Magnetization steps of spins 1 on a 6-site fragment of the face-centred cubic lattice

All 6 sites have spin s = 1. H = Σ J Sᵢ·Sⱼ over 9 bonds:
J = 1 on 1–2, 1–4, 1–5, 2–4, 2–5, 3–4, 3–6, 4–5, 4–6
Bound the lowest energy E(S) of each total spin. With M the total Sᶻ, which M are provably the ground state's in H − hM?

Bounds on E(S) are rounded outwards (lower ones down, upper ones up). Gaps, steps and percentages come from the printed numbers.

The polarized state has E(6) = 9×1 = 9. A magnon Σ uᵢS⁻ᵢ lowers this by ε if εuᵢ = Σⱼ J sⱼ(uᵢ − uⱼ). Here Σⱼ J sⱼ is 3 on {1,2,5}, 2 on {3,6} and 5 on {4}, which leads to ε(ε − 1)(ε − 3)(ε − 4)²(ε − 6) = 0. The largest ε is 6. With each spin split into 2s spins 1/2, magnons are bosons whose hard cores and SᶻSᶻ repulsion (J > 0) only raise the energy, so E(6 − k) ≥ 9 − 6k, and ε is the saturation field. A mode with this ε has u = 1 on {1,2,3,5,6} and −5 on {4}.

For S = 4, split H − 5M into solvable pieces, whose minima add up to a lower bound. S(A) sums the spins on the sites A, and a ⊗ b → c gives the sizes of two spins and of their sum. M′ is a piece's own M:
  0.75 S₃·S₆ − 1.5M′ is least at 1 ⊗ 1 → 1: 0.75×(−1) − 1.5×1 = −2.25
  0.25 S₄·S(1,2,3,6) − M′ is least at 1 ⊗ 4 → 3: 0.25×(−5) − 1×3 = −4.25; likewise S₄·S(1,3,5,6) and S₄·S(2,3,5,6)
  0.25 S(1,2,5)² − 1.5M′ is least at spin 2: 0.25×6 − 1.5×2 = −1.5
  0.125 S(3,4,6)² − 0.5M′ is least at spin 1: 0.125×2 − 0.5×1 = −0.25
  0.25 S(1,2,4,5)² − 1.5M′ is least at spin 2: 0.25×6 − 1.5×2 = −1.5
Bonds in several pieces get their full J: 2×0.5 = 1 on 1–2; 0.5 + 2×0.25 = 1 on 1–4; 4×0.25 = 1 on 3–4; 0.75 + 0.25 = 1 on 3–6 (and bonds equivalent by symmetry). The pieces' fields total 2×1.5 + 2×1 = 5 on 1, 2, 5; 1.5 + 3×1 + 0.5 = 5 on 3, 4, 6. Subtract the squares' s(s+1) terms, 4.25. The sum is −2.25 − 3×4.25 − 1.5 − 0.25 − 1.5 − 4.25 = −22.5, so at M = S, E(S) ≥ −22.5 + 5S.

A moment bound minimizes ⟨H⟩ requiring only ⟨O†O⟩ ≥ 0 for spin polynomials O of a given degree (at degree 3, scalars and vectors on connected sites), and that S² acts as S(S+1) in the moments used. From degree 2 it also uses two facts about a sector's lowest state: ⟨[H, Sᵢ·Sⱼ×Sₖ]⟩ = 0, and ⟨[O, [H, O]]⟩ ≥ 0 for O = Σ c Sᵢ·Sⱼ. At S = 4 the sizes are 5 (<0.1 s), 30 (<0.1 s) and 72 (0.1 s) moments. Certified bounds on E(S), with the pieces retuned for each S:
S | multiplets | magnons ≥ | pieces ≥ | degree 1 ≥ | degree 2 ≥ | degree 3 ≥ | trial ≤
5 | 5 | 3.000 | 2.583 | −2.492 | 2.999 | 2.999 | 3.000
4 | 15 | −3.000 | −2.500 | −4.650 | −2.001 | −2.001 | −1.999
3 | 29 | −9.000 | −5.000 | −5.950 | −4.003 | −4.001 | −3.999
2 | 40 | −15.000 | −6.000 | −6.733 | −5.272 | −5.090 | −4.999
1 | 36 | −21.000 | −7.000 | −7.001 | −6.015 | −6.001 | −5.999
0 | 15 | −27.000 | −7.000 | −6.501 | −6.247 | −6.001 | −5.999

Relative to the spectrum's width, about 9 + 5.999 = 14.999, the worst gaps to the trial energies are 140% for magnons (at S = 0), 6.7% for pieces (at S = 0), 37% for degree 1 (at S = 5), 1.8% for degree 2 (at S = 2) and 0.61% for degree 3 (at S = 2).

M = S is lowest wherever its trial energy − hS is below the lower bound − hS′ of every other spin S′. That proves these steps below saturation:
  M = 1 between h = −5.999 + 6.001 = 0.002 and −5.09 + 5.999 = 0.909
  M = 3 between h = −3.999 + 5.09 = 1.091 and −2.001 + 3.999 = 1.998
  M = 4 between h = −1.999 + 4.001 = 2.002 and 3 + 1.999 = 4.999
  M = 5 between h = 3 + 2.001 = 5.001 and 9 − 3 = 6
The widest of these, at 2/3 of the full M, spans 50% of the saturation field. The table leaves M = 0 and 2 undecided.